Ground-state phase diagram of the Ising model on the triangular bilayer

The infinite triangular bilayer consists of the integer points (x, y, z) with z = 0 or 1, with metric R² = x² + xy + y² + z². Each site has a spin σ = ±1, and H = Σ J σᵢσⱼ, counting each pair once, with couplings labelled by symmetry class.

class | R² | example | pairs per site
1 | 1 | (0,0,0) to (1,0,0), Δz = 0 | 3
1′ | 1 | (0,0,0) to (0,0,1), Δz = ±1 | 1/2
4′ | 4 | (0,0,0) to (1,1,1), Δz = ±1 | 3

Bound the ground-state energy per site, E₀, for all real J₁, J₁′ and J₄′.

With spatial averages C = ⟨σᵢσⱼ⟩, the energy per site is E = 3J₁C₁ + (1/2)J₁′C₁′ + 3J₄′C₄′. An inequality that holds in every state of a small cluster can be averaged over all the cluster's symmetry images. That makes it a linear constraint on these moments in any configuration, periodic or not. Below, a, b, c, … are the values on a cluster's sites, in order, and brackets give the classes of their pairs.

On the equilateral triangle a (0,0,0), b (1,0,0), c (0,1,0) [all pairs in class 1], ⟨(a+b+c)²⟩ = 3 + 6C₁ ≥ 1, as the sum is odd, so L₁ = 1 + 3C₁ ≥ 0.
On the tetrahedron a (0,1,1), b (0,0,1), c (0,0,0), d (−1,0,0) [ab, cd in class 1; bc in 1′; da in 4′], one of a = b, b = c, c = d, d ≠ a must fail. Their failure rates obey 2(1 − C₁)/2 + (1 − C₁′)/2 + (1 + C₄′)/2 ≥ 1, or L₂ = 2 − 2C₁ − C₁′ + C₄′ ≥ 0.
On the tetrahedron a (0,0,1), b (0,1,1), c (−1,0,0), d (0,0,0) [ab, cd in 1; da in 1′; bc in 4′], one of a = b, b = c, c = d, d ≠ a must fail. Their failure rates obey 2(1 − C₁)/2 + (1 − C₄′)/2 + (1 + C₁′)/2 ≥ 1, or L₃ = 2 − 2C₁ + C₁′ − C₄′ ≥ 0.
On the tetrahedron a (0,0,1), b (0,0,0), c (2,−1,1), d (1,1,0) [ab in 1′; bc, cd, da in 4′], one of a = b, b ≠ c, c ≠ d, d ≠ a must fail. Their failure rates obey (1 − C₁′)/2 + 3(1 + C₄′)/2 ≥ 1, or L₄ = 2 − C₁′ + 3C₄′ ≥ 0.
On the tetrahedron a (0,0,0), b (2,−1,1), c (1,1,0), d (0,0,1) [da in 1′; ab, bc, cd in 4′], one of a = b, b = c, c = d, d ≠ a must fail. Their failure rates obey 3(1 − C₄′)/2 + (1 + C₁′)/2 ≥ 1, or L₅ = 2 + C₁′ − 3C₄′ ≥ 0.

These, with the obvious 1 + C₁′ ≥ 0 and 1 − C₁′ ≥ 0, enclose a polytope with 8 vertices. As E is linear, its least value at a vertex bounds E₀ from below.

vertex | k with Lₖ = 0 | C₁ | C₁′ | C₄′ | E
I | 2, 3, 5 | 1 | 1 | 1 | (6J₁ + J₁′ + 6J₄′)/2
II | 2, 3, 4 | 1 | −1 | −1 | (6J₁ − J₁′ − 6J₄′)/2
III | 1, 4 | −1/3 | 1 | −1/3 | (J₁′ − 2J₁ − 2J₄′)/2
IV | 1, 5 | −1/3 | −1 | 1/3 | (2J₄′ − 2J₁ − J₁′)/2
V | 1, 5 | −1/3 | 1 | 1 | (J₁′ + 6J₄′ − 2J₁)/2
VI | 1, 4 | −1/3 | −1 | −1 | (−2J₁ − J₁′ − 6J₄′)/2
VII | 2, 4 | 1/3 | 1 | −1/3 | (2J₁ + J₁′ − 2J₄′)/2
VIII | 3, 5 | 1/3 | −1 | 1/3 | (2J₁ − J₁′ + 2J₄′)/2

Periodic structures realize these:
I: σ = +1 everywhere.
II: σ = −1 only where z ≡ 1 mod 2 (2-site cell).
III: σ = −1 only where y ≡ 0 mod 2 (4-site cell).
IV: σ = −1 only where y + z ≡ 0 mod 2 (4-site cell).
V: σ = +1 only where x − y ≡ 0 mod 3 (6-site cell).
VI: σ = −1 only at (0,0,0), (1,0,1), (0,1,1), with periods (1,1,0), (−1,2,0) (6-site cell).
VII: σ = −1 only where y ≡ 0, 1 mod 4 (8-site cell).
VIII: σ = −1 only where y + 2z ≡ 0, 1 mod 4 (8-site cell).

As all 8 are realized, the bound is always exact. A realized vertex is a ground state wherever no adjacent vertex (in brackets) is lower, for example:
II: J₁′ + 6J₄′ ≥ 0 (I), J₁ ≤ 0 (VI), J₁′ + 2J₄′ ≥ 2J₁ (VII), 2J₄′ ≥ J₁ (VIII).
III: J₄′ ≥ 0 (V), J₁′ + 2J₄′ ≤ 0 (VI), J₁ ≥ 0 (VII).
IV: J₁′ + 2J₄′ ≥ 0 (V), J₄′ ≤ 0 (VI), J₁ ≥ 0 (VIII).
V: J₁ ≥ 0 (I), J₄′ ≤ 0 (III), J₁′ + 2J₄′ ≤ 0 (IV).
VI: J₁ ≥ 0 (II), J₁′ + 2J₄′ ≥ 0 (III), J₄′ ≥ 0 (IV).
VII: J₁ + 2J₄′ ≥ 0 (I), 2J₁ ≥ J₁′ + 2J₄′ (II), J₁ ≤ 0 (III).
VIII: 2J₁ + J₁′ + 2J₄′ ≥ 0 (I), J₁ ≥ 2J₄′ (II), J₁ ≤ 0 (IV).

The last table starts from the box in which each moment has its own range, and admits the Lₖ by cluster size. It counts the region's vertices and those that a structure realizes. The searches whose results were kept took 0.5 s.

inequalities | vertices | realized | relative volume
none | 8 | 2 | 2.70
up to 3 sites | 8 | 4 | 1.80
up to 4 sites | 8 | 8 | 1.00